Consistent marginals for the spin-1 XYZ chain

Each site n ∈ ℤ has a spin Sₙ of length 1 (ħ = 1), and

H = Σₙ [−SˣₙSˣₙ₊₁ − 0.75 SʸₙSʸₙ₊₁ − 1.5 SᶻₙSᶻₙ₊₁].

Bound the ground-state energy per site, e, by requiring a cluster's density matrix to look translation invariant.

Gaps and percentages come from the printed, rounded numbers.

On S₁S₂S₃, sharing each term equally among its copies gives

K = −(1/2) (Sˣ₁Sˣ₂ + Sˣ₂Sˣ₃) − (3/8) (Sʸ₁Sʸ₂ + Sʸ₂Sʸ₃) − (3/4) (Sᶻ₁Sᶻ₂ + Sᶻ₂Sᶻ₃),

whose translates add up to H. The sectors of K begin at −1.5088324 for even parity of the number of steps down from all spins up and −1.146 for odd. The lowest is a root of 64λ⁴ − 217λ² − 36λ + 108. So e ≥ −1.508833 (bounds are verified and rounded outwards). Averaged over translations, the true state has the same reduced density matrix (marginal) on S₁S₂ and S₂S₃, and minimizing ⟨K⟩ under that condition raises the bound to −1.508052. To see what matters, each row below requires one more operator to have the same mean on all its copies in the cluster. Each was picked for its gain and simplicity, from up to 13 tried at that step.

operator | copies' means in the previous optimal density matrix | e ≥ | part of the full gain so far
(Sᶻₙ)² | 0.993, 0.990, 0.993 | −1.508062 | 99%

The multipliers of these conditions add terms that cancel between translates. Rounded, they give the certificate

K′ = −0.5 Sˣ₁Sˣ₂ − 0.5 Sˣ₂Sˣ₃ − 0.375 Sʸ₁Sʸ₂ − 0.375 Sʸ₂Sʸ₃ − 0.75 Sᶻ₁Sᶻ₂ − 0.75 Sᶻ₂Sᶻ₃ + 0.25 (Sᶻ₁)² − 0.5 (Sᶻ₂)² + 0.25 (Sᶻ₃)².

The sectors of K′ begin at −1.5080622 for even parity and −1.259 for odd. So e ≥ −1.508063. The last row's −1.508062 uses the multipliers before rounding, and the full −1.508052 uses all the conditions, in separate certificates.

On S₁…S₄, equal shares give −1.50663, and equal marginals on S₁S₂S₃ and S₂S₃S₄ give −1.50541.

operator | copies' means in the previous optimal density matrix | e ≥ | part of the full gain so far
(Sᶻₙ)²(Sᶻₙ₊₁)² | 0.993, 0.990, 0.993 | −1.50543 | 98%

Rounded, the multipliers of these conditions give

K″ = −0.33 Sˣ₁Sˣ₂ − 0.34 Sˣ₂Sˣ₃ − 0.33 Sˣ₃Sˣ₄ − 0.25 Sʸ₁Sʸ₂ − 0.25 Sʸ₂Sʸ₃ − 0.25 Sʸ₃Sʸ₄ − 0.5 Sᶻ₁Sᶻ₂ − 0.5 Sᶻ₂Sᶻ₃ − 0.5 Sᶻ₃Sᶻ₄ + 0.32 (Sᶻ₁)²(Sᶻ₂)² − 0.64 (Sᶻ₂)²(Sᶻ₃)² + 0.32 (Sᶻ₃)²(Sᶻ₄)².

The sectors of K″ begin at −1.505434 for even parity and −1.421 for odd. So e ≥ −1.50544. The last row's −1.50543 uses the multipliers before rounding, and the full −1.50541 uses all the conditions, in separate certificates.

Matrix-product states of bond dimension χ give e ≤ −1.50456 (χ = 2) and −1.50457 (χ = 4 to 32). The best product state found has −1.50000, so the correlation energy is about 0.00457. The table's three lower bounds impose no condition, equal means for the terms of H, and equal marginals. The gap from the third to −1.50457 is given relative to the correlation energy.

cluster | states | no condition | terms of H | marginals | gap | time
S₁S₂ | 9 | −1.531 | −1.531 | −1.531 | 578% | 0.3 s
S₁S₂S₃ | 27 | −1.508833 | −1.508833 | −1.508052 | 76% | 0.02 s
S₁…S₄ | 81 | −1.50663 | −1.50545 | −1.50541 | 18% | 0.04 s
S₁…S₅ | 243 | −1.5061 | −1.50497 | −1.50483 | 5.7% | 2 s

Hence −1.50483 ≤ e ≤ −1.50457. The lower bound comes from the marginals on S₁…S₅, by a separate certificate that is not printed. On S₁…S₅, operators outside H close 35% of the gap left at −1.50497.

uncertified mean | optimum on 3 spins | on 5 | trial state
SˣₙSˣₙ₊₁ | 0.076 | 0.041 | 0.039
SʸₙSʸₙ₊₁ | −0.062 | −0.037 | −0.035
SᶻₙSᶻₙ₊₁ | 0.986 | 0.994 | 0.995
(Sᶻₙ)² | 0.992 | 0.996 | 0.997

The optimum has entropy under 0.01 bits on S₁S₂S₃ but 1.06 on S₁S₂, a drop that no translation-invariant state can have. On S₁…S₅ the drop is 1.0 bits.

With coefficient g on O = SᶻₙSᶻₙ₊₁, equal marginals within S₁…S₄ and freshly optimized trial states with χ ≤ 16 give:

g | e ≥ | e ≤ | product state | gap | ⟨O⟩ at the optimum | in the trial state
−0.375 | −1.0194 | −1.0152 | −1.0000 | 28% | −0.094 | −0.074
−0.75 | −1.000001 | −0.999999 | −1.000000 | too little correlation energy | 0.000 | 0.000
−1.5 | −1.50541 | −1.50457 | −1.50000 | 18% | 0.992 | 0.995
−2.25 | −2.25275 | −2.25258 | −2.25000 | 6.6% | 0.998 | 0.999
−3 | −3.001903 | −3.001842 | −3.000000 | 3.3% | 0.999 | 0.999